Raising a lower bound a few operators at a time: 4 electrons in 4 orbitals of [CH₂=CHCH₂···H···H]⁺ with H1 1.49 Å from C2 and 0.89 Å from H10

The reacting complex [CH₂=CHCH₂···H···H]⁺, with H1 1.49 Å from C2 and 0.89 Å from H10, in a straight line. Bond lengths in Å: C3–C4 1.32. We keep 4 electrons in 4 localized RHF/6-31G orbitals, and freeze the other 20. Filled in the mean field: 1 = σ(C2–H1–H10), 2 = π(C3–C4). Empty: 3 = π*(C3–C4), 4 = σ*(H1–H10).

Let a_p and b_p remove an up and a down electron from orbital p, and E_pq = a_p†a_q + b_p†b_q. Then H = Σ h_pq E_pq + ½ Σ (pq|rs) (E_pq E_rs − δ_qr E_ps) is defined by these rounded integrals, with h_pq = h_qp and (pq|rs) = (qp|rs) = (rs|pq). Any others are set to zero. That can drop small repulsion integrals, apart from their mean field, which we add to h. With that and the rounding, this H is only a model of the active space. Energies are in millihartree.
h11 = −1821, h22 = −1428, h33 = −1063, h44 = −1127, h12 = −47, h13 = 11, h14 = −95, h23 = −89, h24 = −24, h34 = −2
(11|11) = 582, (11|22) = 200, (11|33) = 171, (11|44) = 580, (22|22) = 420, (22|33) = 435, (22|44) = 185, (33|33) = 508, (33|44) = 159, (44|44) = 649
(12|12) = 8, (13|13) = 3, (14|14) = 154, (23|23) = 122, (24|24) = 10, (34|34) = 3
(11|12) = −3, (11|13) = −24, (11|14) = 45, (11|23) = 31, (11|24) = 38, (22|12) = 4, (22|13) = 11, (22|14) = 24, (22|23) = 27, (22|24) = −31, (22|34) = −11, (33|12) = −4, (33|13) = 16, (33|14) = 20, (33|23) = −33, (33|24) = −35, (33|34) = −5, (44|12) = −15, (44|13) = −27, (44|14) = −21, (44|23) = 28, (44|24) = 49, (44|34) = 7
(12|14) = 21, (12|23) = 8, (12|24) = −2, (12|34) = −2, (13|14) = 2, (13|23) = −7, (13|24) = −4, (14|23) = 5, (14|24) = −13, (14|34) = −12, (23|24) = −3, (23|34) = −15, (24|34) = 3

E₀ is the lowest energy of this finite-basis H for N↑ = 2 up and N↓ = 2 down electrons. Write u_p = a_p†a_p and d_p = b_p†b_p for the occupations. ⟨H⟩ is linear in the moments, the expectation values of normal-ordered products, which make up the reduced density matrices (RDMs). As H is real, we can take the state to be real, so that a product and its adjoint have the same moment. We also average every state over exchanging up and down, so that ⟨d1⟩ = ⟨u1⟩ and so on. Minimizing ⟨H⟩ over all values of the moments that meet a chosen set of necessary conditions is a semidefinite program, and gives a lower bound (the variational 2-RDM method, or bootstrap).

The N-representability conditions that we impose are:
- Sum rules: ⟨(N↑ − 2)X⟩ = ⟨(N↓ − 2)X⟩ = 0, where X is 1, a_p†a_q or b_p†b_q.
- Products of occupations have the moments of some probability distribution over determinants. Any other moment has the box bounds ±0.5.
- The square O†O has ⟨O†O⟩ ≥ 0 for every real combination O of the operators in a chosen basis, so that their moment matrix ⟨A†B⟩ is positive semidefinite. It has a block for each way of changing N↑ and N↓, up to exchanging them: a†a (with b†b and 1), a†b, aa, ba, a†a†, a†b†, a and a†. Complete blocks give the P (pair), Q (hole pair) and G (particle–hole) conditions.

This H is small enough to diagonalize, so we do that first. To make a trial state, we take the main kets of the exact lowest state, and optimize and round their amplitudes. This trial state, which we don't normalize, gives an upper bound. In its kets, pq creates the singlet pair a_p†b_q† + a_q†b_p†, and pp creates a_p†b_p†.
ψ = 500|11 22⟩ − 86|11 33⟩ − 56|22 44⟩ − 10|11 23⟩ + 9|33 44⟩ − 7|12 33⟩ − 7|12 44⟩ − 4|14 22⟩ − 3|11 24⟩ + 3|13 24⟩ − 2|11 44⟩
Its energy is U ≈ −4750.784, and its correlation energy, counted from its first ket, is 39. The orbitals hold 1.97, 1.94, 0.06 and 0.03 electrons. By the gap we mean U minus the lower bound, and by a gain or loss a rise or fall of the lower bound. We also solve with complete blocks beforehand, and use that bound and E₀ to judge our progress and decide when to stop.

We start from an empty basis, and add 30 operators by a quick search that, after each solve, takes the candidate with the highest estimated gain per operator. That gives this basis:
Complete blocks: aa, ba
Block a†b†: a1†b1†, a1†b2†, a1†b4†, a2†b1†, a2†b2†, a2†b4†, a3†b2†, a4†b4†
The bound is then −4760.40.

At each step we look for single operators or small groups that would rule out the current minimizer, and shortlist them, mainly by cheap estimates that use ψ. We try each candidate by solving again, and keep the one that raises the bound most per operator. Those that we show or work through are picked afterwards: the winner, and a sample that favours large gains and violations. Choices are made before rounding, and ties or very near ties are broken arbitrarily. Gains, losses and computed bounds follow from the rounded gaps, so a very small gain or loss shows as zero. Moments, matrix entries, weights and other diagnostics are each rounded from unrounded values, so they can disagree in the last digits, or show as zero when small. Numbers are computed in floating point unless they are called proved. Proved bounds are rounded outwards, and the windows between them come from the printed numbers, as do percentages. By the minimizer we mean the optimal moments, taken near their analytic centre if they aren't unique.

In tables, O combines the new operators, and perhaps some already in the basis, so that its square has a negative average at the minimizer.

Steps 1 to 3, showing only what we keep:
step | gap | add | O | ⟨O†O⟩ | in ψ | gain
1 | 9.62 | a3†b3† | a2†b2† − 0.9 a3†b2† + 0.2 a3†b3† | −0.026 | 0.0004 | 1.27
2 | 8.35 | a1†b3† | a1†b3† + 0.9 a2†b2† | −0.17 | 0.036 | 0.78
3 | 7.57 | a4†a1, b1†b4, b3†b2 | b1†b4 + 0.1 a4†a1 + 0.1 b3†b2 | −0.014 | 0.0090 | 2.96

If a square averages to −v at the minimizer, forcing it up to zero should raise the bound by about kv²/2, where k is its stiffness. A new operator often gains more than that, since it allows other squares too. One extra solve gives the stiffness of every square: 1/k = gᵀ(∇²Φ)⁻¹g, where g is the gradient of that average with respect to the independent moments, and Φ = −μ Σ log det is the interior-point solver's barrier, summed over the blocks and scalar inequalities, at the central path's point with μ = gap/200.

Step 4. The gap is 4.61. We try 34 candidates, and show 8.
(a) The minimizer has ⟨a1†b2†b3a4⟩ = −0.09 (0.00 in ψ; coefficient 20 in ⟨H⟩, counting every term with this moment). For A = b1†b4, B = a3†a2 and C = a4†a1,
⟨A†A⟩ = ⟨u4⟩ − ⟨u1u4⟩ = 0.0154
⟨A†B⟩ = ⟨a1†b2†b3a4⟩ = −0.085, ⟨B†B⟩ = ⟨u2⟩ − ⟨u2u3⟩ = 0.97
⟨A†C⟩ = ⟨a1†b1†b4a4⟩ = −0.118, ⟨B†C⟩ = −⟨a1†a3†a4a2⟩ = 0.00, ⟨C†C⟩ = ⟨u1⟩ − ⟨u1u4⟩ = 0.98
So O = A + 0.1B + 0.1C has ⟨O†O⟩ = −0.0057, against 0.010 in ψ.
Adding a3†a2 would give the enlarged matrix the lowest eigenvalue −0.0074, whose eigenvector's square has stiffness 15000, which suggests a gain of 0.41. It gains 0.85.
(b) The minimizer has ⟨a1†b2†b3a4⟩ = −0.09 (0.00 in ψ; coefficient 20 in ⟨H⟩). For A = b1†b4, B = b2†b3, C = a3†a2 and D = a4†a1,
⟨A†A⟩ = ⟨u4⟩ − ⟨u1u4⟩ = 0.015
⟨A†B⟩ = −⟨a1†a3†a4a2⟩ = −0.003, ⟨B†B⟩ = ⟨u3⟩ − ⟨u2u3⟩ = 0.032
⟨A†C⟩ = ⟨a1†b2†b3a4⟩ = −0.085, ⟨B†C⟩ = ⟨a2†b2†b3a3⟩ = −0.173, ⟨C†C⟩ = ⟨u2⟩ − ⟨u2u3⟩ = 0.97
⟨A†D⟩ = ⟨a1†b1†b4a4⟩ = −0.12, ⟨B†D⟩ = ⟨a1†b2†b3a4⟩ = −0.09, ⟨C†D⟩ = −⟨a1†a3†a4a2⟩ = 0.00, ⟨D†D⟩ = ⟨u1⟩ − ⟨u1u4⟩ = 0.98
So O = A + B + 0.3C + 0.2D has ⟨O†O⟩ = −0.071, against 0.025 in ψ.
Adding a3†a2 and b2†b3 would give eigenvalue −0.034 and stiffness 2000, so we expect 1.2. They gain 1.00, and separately they gain 0.85 and 0.26.
Gains from other candidates: a2†a3 → 0.40; a3†b3, a3†b4 and a4†b4 → 0.58; a3†b3 and a4†b4 → 0.31; a3†b1† → 0.03; a3†b4† → 0.18; a4†b3† → 0.13.
We keep a3†a2, which moves an electron from π(C3–C4) to π*(C3–C4).

The dual solution is a certificate: it writes ⟨H⟩ as the bound plus nonnegative terms, such as weighted squares. A term's slack is its value in ψ, so the slacks add up to the gap and show where the bound, or ψ, falls short. In a tight certificate, an operator's square can therefore have a large weight only if the operator nearly annihilates ψ. A certificate's split into squares isn't unique, so squares that we quote in different places can come from different splits.

Step 5. The gap is 3.76. We try 33 candidates, and show 8.
Slack in each block or other part of the certificate, leaving out any that rounds to zero: determinants 0.03, a†a 0.76, aa 0.79, ba 1.57, a†b† 0.61.
Terms with most slack, taking at most one from each block: the square of b1†b4 + 0.12 a4†a1 + 0.04 b3†b2 + … with weight 490 has 0.8; the square of a4a2 − 0.94 a4a3 − 0.88 a3a1 − 0.62 a3a2 + … with weight 19 has 0.7; the square of b4a4 + 0.78 b4a2 + 0.78 b2a4 − 0.57 b4a3 + … with weight 17 has 0.44.
The off-diagonal moments that lower the minimizer's energy most, relative to ψ, are ⟨u2a1†a4⟩ = −0.027 (−0.007 in ψ; coefficient 104 in ⟨H⟩), ⟨d2a2†a4⟩ = 0.009 (−0.006 in ψ; coefficient −124 in ⟨H⟩), ⟨a1†b1†b4a4⟩ = −0.115 (−0.110 in ψ; coefficient 308 in ⟨H⟩) and ⟨a2†b2†b3a3⟩ = −0.173 (−0.167 in ψ; coefficient 244 in ⟨H⟩).
The minimizer has ⟨d4a3†a4⟩ = 0.0053 (0.000 in ψ; coefficient 28 in ⟨H⟩), ⟨u3d4⟩ = 0.011 (0.000 in ψ), ⟨u4⟩ = 0.0153 and ⟨u4d4⟩ = 0.0142. For O = a4†b4 + 0.7 a3†b4,
⟨O†O⟩ = [⟨u4⟩ − ⟨u4d4⟩] + 0.49[⟨u4⟩ − ⟨u3d4⟩] − 1.4⟨d4a3†a4⟩ = 0.0011 + 0.0021 − 0.0074 = −0.0042, against 0.0062 in ψ.
Adding a3†b4 and a4†b4 would give eigenvalue −0.0027 and stiffness 20000, so we expect 0.07. They gain 0.08.
Other candidates:
add | lowest eigenvector of the enlarged matrix | eigenvalue −v | eigenvector's square in ψ | k | kv²/2 | gain
a2†a3 | 0.7 a2†a3 + 0.7 b1†b4 + 0.1 b3†b2 + 0.1 a4†a1 + … | −0.019 | 0.0018 | 2800 | 0.51 | 0.37
b2†b3 | 0.7 b1†b4 + 0.7 b2†b3 + 0.1 a3†a2 + 0.09 a4†a1 + … | −0.013 | 0.0015 | 3200 | 0.27 | 0.15
a1†b4, a3†b2, a4†b1 | a1†b4 − 0.1 a4†b1 + 0.09 a3†b2 | −0.0072 | 0.0070 | 13000 | 0.34 | 0.46
a3†b3, a3†b4 | 0.8 a3†b3 − 0.6 a3†b4 | −0.0026 | 0.0041 | 20000 | 0.07 | 0.08
a3†b4† | 0.7 a1†b2† − 0.5 a1†b1† − 0.4 a2†b1† − 0.09 a3†b4† + … | −0.0070 | 0.0085 | 7600 | 0.19 | 0.49
a4†b2† | 0.6 a2†b2† − 0.5 a3†b2† − 0.4 a1†b3† − 0.3 a4†b2† + … | −0.0018 | 0.0062 | 27000 | 0.04 | 0.09
a4†b3† | 0.7 a2†b1† − 0.5 a1†b1† − 0.3 a1†b2† − 0.1 a4†b3† + … | −0.0072 | 0.0089 | 3800 | 0.10 | 0.20
We keep a3†b4†, which puts a pair into π*(C3–C4) and σ*(H1–H10). The new certificate has a3†b4† in the square of a1†b4† + 0.83 a1†b2† − 0.45 a1†b1† − 0.07 a3†b4† + …, with weight 116, and its cross terms with a3†b4† supply 7.1 of the coefficient 8 of ⟨a1†b1†b4a3⟩ in ⟨H⟩.

Step 6. The gap is 3.27. We try 33 candidates, and show 8.
The minimizer has ⟨a1†b2†b4a3⟩ = 0.09 (0.01 in ψ; coefficient −16 in ⟨H⟩). For A = a1†b4, B = a3†b2 and C = a4†b1,
⟨A†A⟩ = ⟨u4⟩ − ⟨u1d4⟩ = 0.0141
⟨A†B⟩ = −⟨a1†b2†b4a3⟩ = −0.085, ⟨B†B⟩ = ⟨u2⟩ − ⟨u2d3⟩ = 0.97
⟨A†C⟩ = −⟨a1†b1†b4a4⟩ = 0.116, ⟨B†C⟩ = −⟨a1†b3†b4a2⟩ = −0.01, ⟨C†C⟩ = ⟨u1⟩ − ⟨u1d4⟩ = 0.98
So O = A + 0.1B − 0.1C has ⟨O†O⟩ = −0.0064, against 0.0089 in ψ.
Adding a1†b4, a3†b2 and a4†b1 would give eigenvalue −0.0068 and stiffness 12000, so we expect 0.28. They gain 0.40.
Other candidates:
add | eigenvector | −v | in ψ | k | kv²/2 | gain
a2†a3 | 0.7 a2†a3 + 0.7 b1†b4 + 0.1 b3†b2 + 0.1 a4†a1 + … | −0.018 | 0.0016 | 3100 | 0.50 | 0.37
d2 | b1†b4 + 0.1 a4†a1 + 0.03 b3†b2 + 0.03 d2 + … | −0.00068 | 0.0016 | 580000 | 0.13 | 0.21
b2†b3 | 0.7 b1†b4 + 0.7 b2†b3 + 0.1 a3†a2 + 0.09 a4†a1 + … | −0.012 | 0.0014 | 3400 | 0.24 | 0.20
a2†b2, a4†b4 | 0.7 a2†b2 − 0.7 a4†b4 | −0.0032 | 0.00063 | 3900 | 0.02 | 0.02
a2†b3† | 0.8 a2†b3† + 0.5 a1†b3† + 0.3 a2†b1† − 0.2 a1†b2† + … | −0.0019 | 0.0023 | 18000 | 0.03 | 0.12
a4†b1† | 0.7 a4†b1† + 0.4 a1†b2† + 0.4 a1†b3† + 0.3 a1†b4† + … | −0.0031 | 0.0030 | 16000 | 0.08 | 0.15
a4†b3† | 0.8 a2†b1† − 0.5 a1†b2† + 0.4 a1†b3† − 0.08 a4†b3† + … | −0.0054 | 0.010 | 6200 | 0.09 | 0.09
We keep a2†a3, which moves an electron from π*(C3–C4) to π(C3–C4). Since a2†a3 takes an electron from the nearly empty π*(C3–C4), it nearly annihilates ψ, and its square averages to only 0.029 there. The new certificate has a2†a3 in the square of b1†b4 + 0.12 a4†a1 + 0.04 a2†a3 + 0.03 b3†b2 + …, with weight 530.

Step 7. The gap is 2.896. We try 35 candidates, and show 9.
(a) The minimizer has ⟨a1†b3†b1a3⟩ = −0.011 (0.000 in ψ; coefficient 6 in ⟨H⟩), ⟨u1d3⟩ = 0.020 (0.029 in ψ), ⟨u1⟩ = 0.985 and ⟨u3⟩ = 0.031. For O = a1†b3† + a3†b1†,
⟨O†O⟩ = 2[1 − ⟨u1⟩ − ⟨u3⟩ + ⟨u1d3⟩] + 2⟨a1†b3†b1a3⟩ = 0.0080 − 0.0220 = −0.0140, against 0.025 in ψ.
Adding a3†b1† would give eigenvalue −0.0083 and stiffness 440, so we expect 0.015. It gains 0.157.
(b) The minimizer has ⟨a1†b2†b4a3⟩ = 0.09 (0.01 in ψ; coefficient −16 in ⟨H⟩). For A = a1†b2†, B = a2†b1†, C = a3†b4† and D = a4†b3†,
⟨A†A⟩ = 1 − ⟨u1⟩ − ⟨u2⟩ + ⟨u1d2⟩ = 0.0110
⟨A†B⟩ = ⟨a1†b2†b1a2⟩ = −0.00071, ⟨B†B⟩ = 1 − ⟨u1⟩ − ⟨u2⟩ + ⟨u1d2⟩ = 0.0110
⟨A†C⟩ = ⟨a1†b2†b4a3⟩ = 0.0948, ⟨B†C⟩ = ⟨a1†b2†b3a4⟩ = −0.0184, ⟨C†C⟩ = 1 − ⟨u3⟩ − ⟨u4⟩ + ⟨u3d4⟩ = 0.96
⟨A†D⟩ = ⟨a1†b2†b3a4⟩ = −0.0184, ⟨B†D⟩ = ⟨a1†b2†b4a3⟩ = 0.0948, ⟨C†D⟩ = ⟨a3†b4†b3a4⟩ = −0.004, ⟨D†D⟩ = 1 − ⟨u3⟩ − ⟨u4⟩ + ⟨u3d4⟩ = 0.96
So O = A − B − 0.1C + 0.1D has ⟨O†O⟩ = −0.0026, against 0.018 in ψ.
Adding a4†b3† would give eigenvalue −0.0034 and stiffness 10000, so we expect 0.058. It gains 0.089.
Gains from other candidates: a1†a4, u3 and b4†b1 → 0.552; d1 → 0.102; d2 → 0.268; b2†b3 → 0.095; d3 → 0.225; a1†b4, a2†b3 and a3†b2 → 0.215; a1†b4, a3†b2 and a4†b1 → 0.555.
We keep d2, which counts the down electrons in π(C3–C4).

Step 8. The gap is 2.628. We try 37 candidates, and show 7.
Slack by part: determinants 0.03, a†a 0.49, aa 0.61, ba 0.80, a†b† 0.70.
Terms with most slack: the square of a1†b4† + 0.82 a1†b2† − 0.65 a1†b1† + 0.51 a2†b2† + … with weight 106 has 0.5; the square of a4a2 − 0.64 a4a3 − 0.47 a3a1 − 0.34 a3a2 + … with weight 28 has 0.5; the square of b1†b4 + 0.12 a4†a1 + 0.09 a2†a3 + 0.04 b3†b2 + … with weight 528 has 0.44.
Off the diagonal, the energy is lowered most by ⟨a1†b2†b4a3⟩ = 0.09 (0.01 in ψ; coefficient −16 in ⟨H⟩), ⟨a1†b1†b4a4⟩ = −0.115 (−0.110 in ψ; coefficient 308 in ⟨H⟩), ⟨d2a2†a4⟩ = 0.004 (−0.006 in ψ; coefficient −124 in ⟨H⟩) and ⟨a2†a4⟩ = 0.004 (−0.006 in ψ; coefficient −96 in ⟨H⟩).
The minimizer has ⟨a1†b2†b3a4⟩ = −0.018 (0.000 in ψ; coefficient 20 in ⟨H⟩) and ⟨a1†a3†a4a2⟩ = 0.005 (0.000 in ψ; coefficient −28 in ⟨H⟩). For A = b1†b4, B = b2†b3, C = a3†a2 and D = a4†a1,
⟨A†A⟩ = ⟨u4⟩ − ⟨u1u4⟩ = 0.014
⟨A†B⟩ = −⟨a1†a3†a4a2⟩ = −0.0047, ⟨B†B⟩ = ⟨u3⟩ − ⟨u2u3⟩ = 0.030
⟨A†C⟩ = ⟨a1†b2†b3a4⟩ = −0.018, ⟨B†C⟩ = ⟨a2†b2†b3a3⟩ = −0.169, ⟨C†C⟩ = ⟨u2⟩ − ⟨u2u3⟩ = 0.97
⟨A†D⟩ = ⟨a1†b1†b4a4⟩ = −0.115, ⟨B†D⟩ = ⟨a1†b2†b3a4⟩ = −0.018, ⟨C†D⟩ = −⟨a1†a3†a4a2⟩ = 0.00, ⟨D†D⟩ = ⟨u1⟩ − ⟨u1u4⟩ = 0.99
So O = A + B + 0.2C + 0.1D has ⟨O†O⟩ = −0.018, against 0.0022 in ψ.
Adding b2†b3 would give eigenvalue −0.010 and stiffness 3400, so we expect 0.17. It gains 0.147.
Other candidates:
add | eigenvector | −v | in ψ | k | kv²/2 | gain
a1†a4 | 0.9 a2†a3 + 0.4 a1†a4 + 0.2 b3†b2 + 0.1 b1†b4 + … | −0.0037 | 0.0028 | 6900 | 0.047 | 0.133
a1†a4, u3, b4†b1 | 0.7 a1†a4 + 0.6 a2†a3 − 0.2 u3 + 0.2 b1†b4 + … | −0.011 | 0.0017 | 4000 | 0.24 | 0.451
a1†b4, a3†b2, a4†b1 | a1†b4 − 0.1 a4†b1 + 0.09 a3†b2 | −0.0084 | 0.0079 | 12000 | 0.42 | 0.504
a2†b3† | 0.7 a2†b3† + 0.6 a1†b2† + 0.2 a1†b3† + 0.2 a1†b4† + … | −0.0010 | 0.0033 | 38000 | 0.019 | 0.045
a3†b1† | 0.7 a3†b1† + 0.6 a1†b3† + 0.2 a3†b2† − 0.1 a1†b1† + … | −0.0063 | 0.011 | 520 | 0.010 | 0.117
a4†b3† | 0.7 a2†b1† − 0.6 a1†b2† + 0.2 a1†b4† − 0.08 a4†b3† + … | −0.0043 | 0.011 | 9600 | 0.089 | 0.097
We keep a1†b4, a3†b2 and a4†b1. To see why a1†b4 and a4†b1 go together, note that a1†b4|22 44⟩ = −a4†b1|11 22⟩. These kets have amplitudes −56 and 500 in ψ, so they cancel in a1†b4 − 0.11 a4†b1. Its square averages to 0.00024 in ψ, against 0.013 for a1†b4 alone. The new certificate has a4†b1 in the square of a1†b4 − 0.11 a4†b1 + 0.03 a3†b2, with weight 197.

Step 9. The gap is 2.124. We try 48 candidates, and show 7.
add | eigenvector | −v | in ψ | k | kv²/2 | gain
a1†a4 | 0.8 a2†a3 + 0.5 a1†a4 + 0.2 b3†b2 + 0.07 b1†b4 + … | −0.0089 | 0.0043 | 3000 | 0.12 | 0.201
a1†a4, b4†b1 | 0.7 a2†a3 + 0.7 a1†a4 + 0.1 b3†b2 + 0.09 b4†b1 + … | −0.017 | 0.0011 | 2200 | 0.32 | 0.371
u2 | 0.8 b1†b4 + 0.4 u2 − 0.4 d2 + 0.09 a4†a1 + … | −0.00053 | 0.00086 | 3800 | 0.001 | 0.001
b2†b3 | 0.7 b1†b4 + 0.7 b2†b3 + 0.1 a3†a2 + 0.09 a4†a1 + … | −0.016 | 0.0009 | 2200 | 0.28 | 0.194
b2†b4 | 0.7 a2†a3 + 0.6 b1†b4 − 0.3 b2†b4 + 0.1 b3†b2 + … | −0.00062 | 0.0010 | 240000 | 0.046 | 0.077
a4†b2 | a1†b4 − 0.1 a4†b1 + 0.03 a3†b2 + 0.019 a4†b2 | −0.00036 | 0.00052 | 1600000 | 0.10 | 0.070
a3†b1† | 0.6 a3†b1† + 0.5 a1†b2† + 0.5 a1†b3† + 0.2 a2†b1† + … | −0.0056 | 0.0076 | 880 | 0.014 | 0.064
We keep a1†a4, which moves an electron from σ*(H1–H10) to σ(C2–H1–H10). Since a1†a4 puts an electron into the nearly full σ(C2–H1–H10), it nearly annihilates ψ, and its square averages to only 0.013 there. The new certificate has a1†a4 in the square of b1†b4 + 0.26 a2†a3 + 0.12 a4†a1 + 0.1 a1†a4 + …, with weight 364, and its cross terms with a1†a4 supply −20 of the coefficient −28 of ⟨a1†a3†a4a2⟩ in ⟨H⟩.

Step 10. The gap is 1.923. We try 47 candidates, and show 10.
Slack by part: determinants 0.01, a†a 0.50, a†b 0.13, aa 0.28, ba 0.53, a†b† 0.47.
Terms with most slack: the square of b1†b4 + 0.12 a4†a1 + 0.11 a2†a3 + 0.09 a1†a4 + … with weight 424 has 0.44; the square of a2†b2† − 0.79 a1†b1† + 0.42 a1†b2† − 0.22 a2†b4† + … with weight 118 has 0.32.
Off the diagonal, the energy is lowered most by ⟨a1†a4⟩ = −0.0042 (−0.0068 in ψ; coefficient −380 in ⟨H⟩), ⟨d2a2†a4⟩ = 0.001 (−0.006 in ψ; coefficient −124 in ⟨H⟩) and ⟨u2a1†a4⟩ = −0.015 (−0.007 in ψ; coefficient 104 in ⟨H⟩).
add | eigenvector | −v | in ψ | k | kv²/2 | gain
u1 | 0.8 b1†b4 + 0.3 d2 − 0.3 u1 − 0.3 a2†a3 + … | −0.0048 | 0.0059 | 14000 | 0.16 | 0.335
a4†a2 | b1†b4 + 0.1 a4†a1 + 0.08 a1†a4 − 0.02 a4†a2 + … | −0.00037 | 0.00080 | 2500000 | 0.17 | 0.144
b2†b3 | 0.7 b2†b3 + 0.7 b1†b4 + 0.1 a3†a2 + 0.09 a4†a1 + … | −0.0023 | 0.00059 | 18000 | 0.048 | 0.053
d3 | 0.9 b1†b4 − 0.4 d3 + 0.3 a1†a4 + 0.1 a4†a1 + … | −0.0049 | 0.0057 | 8800 | 0.11 | 0.219
b4†b1 | 0.7 a1†a4 + 0.7 a2†a3 + 0.3 b1†b4 + 0.09 b4†b1 + … | −0.0027 | 0.0010 | 22000 | 0.080 | 0.170
a2†b3 | 0.7 a2†b3 − 0.7 a1†b4 − 0.1 a3†b2 + 0.1 a4†b1 | −0.010 | 0.0007 | 2200 | 0.11 | 0.117
a3†b3 | 0.7 a1†b4 + 0.7 a3†b3 − 0.08 a4†b1 + 0.03 a3†b2 | −0.0046 | 0.00038 | 1300 | 0.014 | 0.011
a3†b4 | a1†b4 + 0.2 a3†b4 − 0.1 a4†b1 + 0.03 a3†b2 | −0.00037 | 0.0013 | 170000 | 0.012 | 0.031
a4†b2 | a1†b4 − 0.1 a4†b1 + 0.03 a3†b2 + 0.02 a4†b2 | −0.00037 | 0.00049 | 1700000 | 0.12 | 0.080
a4†b1† | 0.7 a4†b1† + 0.4 a2†b1† + 0.3 a1†b1† + 0.3 a2†b4† + … | −0.0014 | 0.0024 | 34000 | 0.033 | 0.077
We keep u1, which counts the up electrons in σ(C2–H1–H10).

Step 11. The gap is 1.588. We try 46 candidates, and show 7.
add | eigenvector | −v | in ψ | k | kv²/2 | gain
u2 | 0.6 b1†b4 + 0.5 u2 − 0.5 d2 − 0.2 a1†a4 + … | −0.0063 | 0.0012 | 1800 | 0.036 | 0.037
a4†a2 | b1†b4 + 0.1 a4†a1 + 0.09 a1†a4 − 0.018 a4†a2 + … | −0.00032 | 0.00085 | 2600000 | 0.13 | 0.101
b4†b1 | 0.8 a1†a4 + 0.5 a2†a3 + 0.2 d2 + 0.1 b4†b1 + … | −0.0037 | 0.0019 | 14000 | 0.10 | 0.165
b4†b2 | a2†a3 + 0.2 b3†b2 + 0.1 b1†b4 − 0.016 b4†b2 + … | −0.00023 | 0.0010 | 840000 | 0.022 | 0.034
a2†b3 | 0.7 a1†b4 − 0.7 a2†b3 + 0.1 a3†b2 − 0.1 a4†b1 | −0.0069 | 0.00058 | 1500 | 0.036 | 0.050
a4†b2 | a1†b4 − 0.1 a4†b1 + 0.03 a3†b2 + 0.018 a4†b2 | −0.00032 | 0.00041 | 2200000 | 0.11 | 0.071
a2†b3† | 0.7 a2†b3† + 0.5 a2†b1† + 0.5 a1†b3† + 0.2 a1†b2† + … | −0.00080 | 0.0029 | 7600 | 0.002 | 0.015
We keep b4†b1, which moves an electron from σ(C2–H1–H10) to σ*(H1–H10). Note that a1†a4|22 44⟩ = b4†b1|11 22⟩. These kets have amplitudes −56 and 500 in ψ, so they cancel in a1†a4 + 0.11 b4†b1. Its square averages to 0.00030 in ψ, against 0.013 for a1†a4 alone. The new certificate has b4†b1 in the square of b1†b4 + 0.63 a1†a4 + 0.29 a2†a3 + 0.07 b4†b1 + …, with weight 115, and its cross terms with b4†b1 supply 4.7 of the coefficient 20 of ⟨a1†b2†b3a4⟩ in ⟨H⟩.

Step 12. The gap is 1.423. We try 46 candidates, and show 11.
Slack by part: determinants 0.02, a†a 0.45, a†b 0.13, aa 0.05, ba 0.40, a†b† 0.37.
(a) The minimizer has ⟨a1†b3†b4a3⟩ = 0.008 (0.000 in ψ; coefficient 0 in ⟨H⟩). For A = a1†b4, B = a3†b3 and C = a4†b1,
⟨A†A⟩ = ⟨u4⟩ − ⟨u1d4⟩ = 0.013
⟨A†B⟩ = −⟨a1†b3†b4a3⟩ = −0.0079, ⟨B†B⟩ = ⟨u3⟩ − ⟨u3d3⟩ = 0.001
⟨A†C⟩ = −⟨a1†b1†b4a4⟩ = 0.111, ⟨B†C⟩ = −⟨a1†b3†b4a3⟩ = −0.008, ⟨C†C⟩ = ⟨u1⟩ − ⟨u1d4⟩ = 0.99
So O = A + B − 0.1C has ⟨O†O⟩ = −0.013, against 0.0010 in ψ.
Adding a3†b3 would give eigenvalue −0.0073 and stiffness 1800, so we expect 0.048. It gains 0.028.
(b) The minimizer has ⟨a1†b2†b1a3⟩ = −0.006 (0.000 in ψ; coefficient 0 in ⟨H⟩) and ⟨a1†b3†b1a3⟩ = −0.007 (0.000 in ψ; coefficient 6 in ⟨H⟩). For A = a3†b1†, B = a1†b2†, C = a1†b3† and D = a2†b4†,
⟨A†A⟩ = 1 − ⟨u1⟩ − ⟨u3⟩ + ⟨u1d3⟩ = 0.0079
⟨A†B⟩ = ⟨a1†b2†b1a3⟩ = −0.0060, ⟨B†B⟩ = 1 − ⟨u1⟩ − ⟨u2⟩ + ⟨u1d2⟩ = 0.006
⟨A†C⟩ = ⟨a1†b3†b1a3⟩ = −0.0068, ⟨B†C⟩ = −⟨a2†a3⟩ + ⟨d1a2†a3⟩ = −0.0034, ⟨C†C⟩ = 1 − ⟨u1⟩ − ⟨u3⟩ + ⟨u1d3⟩ = 0.008
⟨A†D⟩ = ⟨a1†b3†b2a4⟩ = 0.008, ⟨B†D⟩ = ⟨a1†b2†b4a2⟩ = 0.004, ⟨C†D⟩ = ⟨a1†b3†b4a2⟩ = 0.000, ⟨D†D⟩ = 1 − ⟨u2⟩ − ⟨u4⟩ + ⟨u2d4⟩ = 0.024
So O = A + 0.9B + 0.7C − 0.4D has ⟨O†O⟩ = −0.013, against 0.021 in ψ.
Adding a3†b1† would give eigenvalue −0.0070 and stiffness 640, so we expect 0.016. It gains 0.110.
Gains from other candidates: a2†a4 → 0.087; a2†a4 and d4 → 0.098; a4†a2 → 0.071; b1†b3 → 0.029; b3†b4 → 0.010; a2†b1 → 0.018; a4†b2 → 0.057; a2†b3† → 0.034; a4†b3† → 0.027.
We keep a3†b1†, which puts a pair into σ(C2–H1–H10) and π*(C3–C4).

With 16 operators added, the bound is −4752.097 and the gap is 1.313. We stop here to keep the program small.

To judge what completing one block would gain, we can add up kv²/2 over the negative eigenvectors that it would have at the last minimizer:
block | lowest eigenvalue | Σ kv²/2 | gain
a†a | −0.0052 | 0.35 | 0.715
a†b | −0.0088 | 0.10 | 0.350
a†a† | 0 | 0 | 0.000
a†b† | −0.00088 | 0.033 | 0.080
Completing every block, which gives all of P, Q and G, would leave a gap of 0.357. Adding the T1 and T2 conditions as well, ⟨O†O + OO†⟩ ≥ 0 for every cubic O, would leave 0.103.

The sum-of-squares certificate for the conditions that we chose, rounded to rational numbers and verified in exact arithmetic, proves E₀ ≥ −4752.098. These are some of its main squares:
weight | operator | slack
660 | b4a4 + 0.11 b1a1 + 0.11 b4a2 + 0.11 b2a4 + … | 0.16
321 | b3a3 − 0.18 b3a2 − 0.18 b2a3 + 0.17 b2a2 + … | 0.04
241 | b1†b4 + 0.38 a1†a4 + 0.12 a4†a1 + 0.08 a2†a3 + … | 0.21
238 | a1†b4 − 0.11 a4†b1 + … | 0.12
207 | a2†b2† + 0.17 a3†b3† − 0.16 a2†b1† + 0.12 a1†b2† + … | 0.12
186 | a2†a3 + 0.17 b3†b2 + 0.07 u1 − 0.05 d2 + … | 0.16
Note that b4a4|22 44⟩ = b1a1|11 22⟩. These kets have amplitudes −56 and 500 in ψ, so they cancel in b4a4 + 0.11 b1a1. Its square averages to 0.00041 in ψ, against 0.013 for b4a4 alone.

With the trial state, we have proved −4752.098 ≤ E₀ ≤ −4750.784, a window of 1.314, or 3.4% of ψ's correlation energy. Our earlier diagonalization gave E₀ ≈ −4750.888, so the lower bound is off by 1.210 and the upper by 0.104.